Band bottom of a square array of quantum dots with plane group p4gm

A particle in the infinite continuum has H = −∇²/(4π²) + V. The cell is spanned by perpendicular vectors of length 1. With centres in fractional coordinates, V = −1 in discs of radius 0.19 centred at (0.2, 0.3), (0.3, 0.8), (0.7, 0.2) and (0.8, 0.7); and V = 0 elsewhere. Bound its least energy E₀.

Bounds are rounded outwards (lower ones down, upper ones up), and each term in a sum's upper bound is rounded up. Percentage widths come from the printed numbers.

The discs fill f = 4×π×0.19² ≈ 0.453646 of the cell. So ⟨V⟩ ≈ −0.453646, its variance is σ² ≈ 0.24785, and −1 ≤ E₀ ≤ −0.4536. Wave vectors are listed in the reciprocal basis, so exp(2πi G·r) is periodic for integers G = (h, j), and |G|² = h² + j². The ground state is periodic, and every wave but the constant has kinetic energy t = |G|² ≥ 1. Temple's bound is ⟨V⟩ − σ²/(1 − 1 − ⟨V⟩) ≥ −1.000, no better than min V. Capping all those t at 1 lowers H to 1 + V minus the projector on the constant. So E is a lower bound if 1 + V − E is positive, with harmonic mean at least 1. At E = −0.6736 that mean is 1/(0.453646/0.6736 + 0.546354/1.6736) ≈ 1.00008.

The Fourier coefficients are V(G) = V f F S, where F = 2J₁(x)/x at x = 2π|G| × radius, and S is the mean of exp(−2πi G·r) over the centres. Let w sum |V(G)|² over a set of equivalent G, so that by Parseval the w total σ². Among the first shells, it vanishes for (1, 0) and (3, 0). Off the constant, H ≥ t − 1, so by the Schur complement any E below 0 with Σ w/(t − 1 − E) ≤ ⟨V⟩ − E is a lower bound. Try E = −0.5042, with F and w calculated from unrounded values:

G | count | t | x | F | S | w | w/(t − 0.4958) ≤
(1, 1) | 4 | 2 | 1.69 | 0.684 | −0.095 | 0.00351 | 0.00234
(2, 0) | 4 | 4 | 2.39 | 0.438 | −0.809 | 0.10333 | 0.02949
(2, 1) | 8 | 5 | 2.67 | 0.338 | −0.559 | 0.05870 | 0.01304
(2, 2) | 4 | 8 | 3.38 | 0.112 | 0.655 | 0.00442 | 0.00059
(3, 1) | 8 | 10 | 3.78 | 0.012 | 0.25 | 1.52×10⁻⁵ | 0.00001
(3, 2) | 8 | 13 | 4.30 | −0.081 | −0.345 | 0.00127 | 0.00011

The remaining 0.0766, or 31% of σ², has t ≥ 16 and adds at most 0.00495. The total, 0.05053, is under ⟨V⟩ − E ≥ 0.05055, so E₀ ≥ −0.5042, which beats −0.6736.

In real space, cut out a disc of radius 0.254 around each dot, with a free (Neumann) wall, which can only lower the energy. These don't overlap, and H ≥ 0 between them. At E = −0.5875 the radial solution J₀(qr) has q ≈ 4.0354, no node, and u′/u ≈ −1.6731 at r = 0.19. The outer solution, with decay rate 4.816 and no slope at the wall, has the lower value −1.6734 there. Joined, they make a positive u with Hu ≥ Eu, so E₀ ≥ −0.5875, which is no better than −0.5042.

Now keep all waves below t = Λ, and write [g] for a function's matrix in them. Schur's bound subtracts ([V²] − [V]²)/(Λ − 1 − E) from [V]. Capping the kinetic energy at Λ replaces [V] by [1/(Λ + V − E)]⁻¹ − Λ + E, since a positive g is at least [1/g]⁻¹. Either way, E is a lower bound if t plus that matrix has no eigenvalue below E.

waves | Λ | Ritz (upper) | Schur | capped | width/(⟨V⟩ − E₀) | time
1 | 1 | −0.45 | −0.78 | −0.68 | 536% | 4 ms
9 | 4 | −0.455 | −0.525 | −0.517 | 144% | 5 ms
21 | 8 | −0.493 | −0.505 | −0.504 | 26% | 5 ms
69 | 25 | −0.4960 | −0.4979 | −0.4979 | 4.4% | 14 ms
193 | 64 | −0.49645 | −0.49693 | −0.49692 | 1.1% | 57 ms
593 | 193 | −0.496577 | −0.496665 | −0.496665 | 0.20% | 1.0 s

So −0.496665 ≤ E₀ ≤ −0.496577. The table's percentages take ⟨V⟩ − E₀ as 0.042931. From 69 waves on, the width falls about as Λ^−1.5. The Ritz state has kinetic energy 0.043, and 54% of its weight in the discs, which fill 45%.

Second-order perturbation theory has Σw/t ≈ 0.00176 + 0.02583 + 0.01174 + 0.00055 + 2×10⁻⁶ + 0.00010, plus at most 0.00479. Its energy, in [−0.4985, −0.4936], isn't placed on either side of E₀ by these bounds.

At other strengths:

V scaled by | ⟨V⟩ | capped, one wave | E₀ from 193 waves
−1 | 0.4536 | 0.2608 | [0.41217, 0.41265]
0.25 | −0.1134 | −0.1291 | [−0.11610, −0.11606]
1 | −0.4536 | −0.6736 | [−0.49692, −0.49645]
4 | −1.8146 | −3.5161 | [−2.4725, −2.4663]